A bound from hypervirial identities for a linear potential in two dimensions

(a) A particle in two dimensions has H = −∇² + V with V = 4r (ħ²/2m = 1). E₀ is its lowest energy. Bound E₀ from below using only the relations between the moments of an eigenstate.
(b) E₀ is its lowest energy with angular momentum ℓ = 1. The rest is as in (a).
(c) E₀ is its lowest energy with angular momentum ℓ = 2. The rest is as in (a).

Bounds are rounded outwards (lower ones down, upper ones up). Gaps and percentages come from the rounded numbers as printed.

(a) The ground state has no node, so work among radial states. Here ∇²ψ = ψ″ + ψ′/r, with weight r.

In an eigenstate the commutator of H with rⁿ⁺¹ d/dr averages to zero. Eliminating ψ′² by the equation of motion leaves E⟨rⁿ⟩ = ⟨rⁿV + rⁿ⁺¹V′/(2n + 2)⟩ − (n³/(4(n + 1)))⟨rⁿ⁻²⟩. A combination of these reads E⟨w⟩ = ⟨wU⟩, and if its weight w(r) is positive then E ≥ inf U.

Here
  n = 0: E = ⟨6r⟩
  n = 1: E⟨r⟩ = ⟨5r² − 1/(8r)⟩
  n = 2: E⟨r²⟩ = ⟨14r³/3 − 2/3⟩
The weight w = r² − 2r + 5/4 = (r − 1)² + 1/4 gives wU = 14r³/3 − 10r² + 15r/2 − 2/3 + 1/(4r), and
  r(4r² − 8r + 5)(U − 9/5) = 56r⁴/3 − 236r³/5 + 222r²/5 − 35r/3 + 1 = (r − 1/5)²[(625/36)(r − 6/5)² + 47r²/36] + 29r³/15 + 149r²/75 ≥ 0
so E₀ ≥ 9/5 = 1.8.

Upper bound. The mean energy of any trial state is at least E₀. The state ψ = e^(−a²r²/2) has ⟨rⁿ⁺²⟩/⟨rⁿ⟩ = (n + 2)/(2a²) and ⟨r⟩ = √π/(2a), and kinetic energy a². So ⟨H⟩ = a² + 2√π/a, which has a minimum near a = 1.21, and a = 5/4 gives E₀ ≤ 25/16 + 8√π/5 < 4.40.

So 1.80 ≤ E₀ ≤ 4.40, a gap of 59% of the zero-point energy. Numerically (uncertified) E₀ ≈ 4.378. On the same scale the lower bound misses it by 59%, and the upper by 0.50%.

(b) Writing ψ = re^(iθ)f(r) makes f a radial function in 4 dimensions, with ∇²f = f″ + 3f′/r and weight r³.

Eliminating f′² by the equation of motion leaves E⟨rⁿ⟩ = ⟨rⁿV + rⁿ⁺¹V′/(2n + 2)⟩ − (n(n − 2)(n + 2)/(4(n + 1)))⟨rⁿ⁻²⟩.

Here
  n = 1: E⟨r⟩ = ⟨5r² + 3/(8r)⟩
The weight w = r gives wU = 5r² + 3/(8r), and
  r²(U − 15/4) = 5r³ − 15r²/4 + 3/8 = (r − 1/2)²(5r + 5/4) + 1/16 ≥ 0
so E₀ ≥ 15/4 = 3.75.

Add
  n = 2: E⟨r²⟩ = ⟨14r³/3⟩
  n = 3: E⟨r³⟩ = ⟨9r⁴/2 − 15r/16⟩
The weight w = r³ − 3r² + 5r/2 = r(r − 3/2)² + r/4 gives wU = 9r⁴/2 − 14r³ + 25r²/2 − 15r/16 + 15/(16r), and
  r²(2r² − 6r + 5)(U − 14/3) = 9r⁵ − 112r⁴/3 + 53r³ − 605r²/24 + 15/8 = (r − 1/2)²[9r(r − 85/54)² + 19r/162 + 257/192] + (189/64)(r − 13/18)² ≥ 0
so E₀ ≥ 14/3 > 4.666.

Upper bound. The state f = e^(−a²r²/2) has ⟨rⁿ⁺²⟩/⟨rⁿ⟩ = (n + 4)/(2a²) and ⟨r⟩ = 3√π/(4a), and kinetic energy 2a². So ⟨H⟩ = 2a² + 3√π/a, which has a minimum near a = 1.10, and a = 9/8 gives E₀ ≤ 81/32 + 8√π/3 < 7.258.

So 4.666 ≤ E₀ ≤ 7.258, a gap of 36% of the height above the bottom of the well. Numerically (uncertified) E₀ ≈ 7.2372. On the same scale the lower bounds 3.750 and 4.666 miss it by 48% and 36%, and the upper by 0.29%.

(c) Writing ψ = r²e^(2iθ)f(r) makes f a radial function in 6 dimensions, with ∇²f = f″ + 5f′/r and weight r⁵.

Eliminating f′² by the equation of motion leaves E⟨rⁿ⟩ = ⟨rⁿV + rⁿ⁺¹V′/(2n + 2)⟩ − (n(n − 4)(n + 4)/(4(n + 1)))⟨rⁿ⁻²⟩.

Here
  n = 1: E⟨r⟩ = ⟨5r² + 15/(8r)⟩
The weight w = r gives wU = 5r² + 15/(8r), and
  r²(U − 27/4) = 5r³ − 27r²/4 + 15/8 = (r − 9/10)²(5r + 9/4) + 21/400 ≥ 0
so E₀ ≥ 27/4 = 6.75.

Upper bound. The state f = e^(−a²r²/2) has ⟨rⁿ⁺²⟩/⟨rⁿ⟩ = (n + 6)/(2a²) and ⟨r⟩ = 15√π/(16a), and kinetic energy 3a². So ⟨H⟩ = 3a² + 15√π/(4a), which has a minimum near a = 1.03, and a = 1 gives E₀ ≤ 3 + 15√π/4 < 9.647.

So 6.750 ≤ E₀ ≤ 9.647, a gap of 30% of the height above the bottom of the well. Numerically (uncertified) E₀ ≈ 9.6195. On the same scale the lower bound misses it by 30%, and the upper by 0.29%.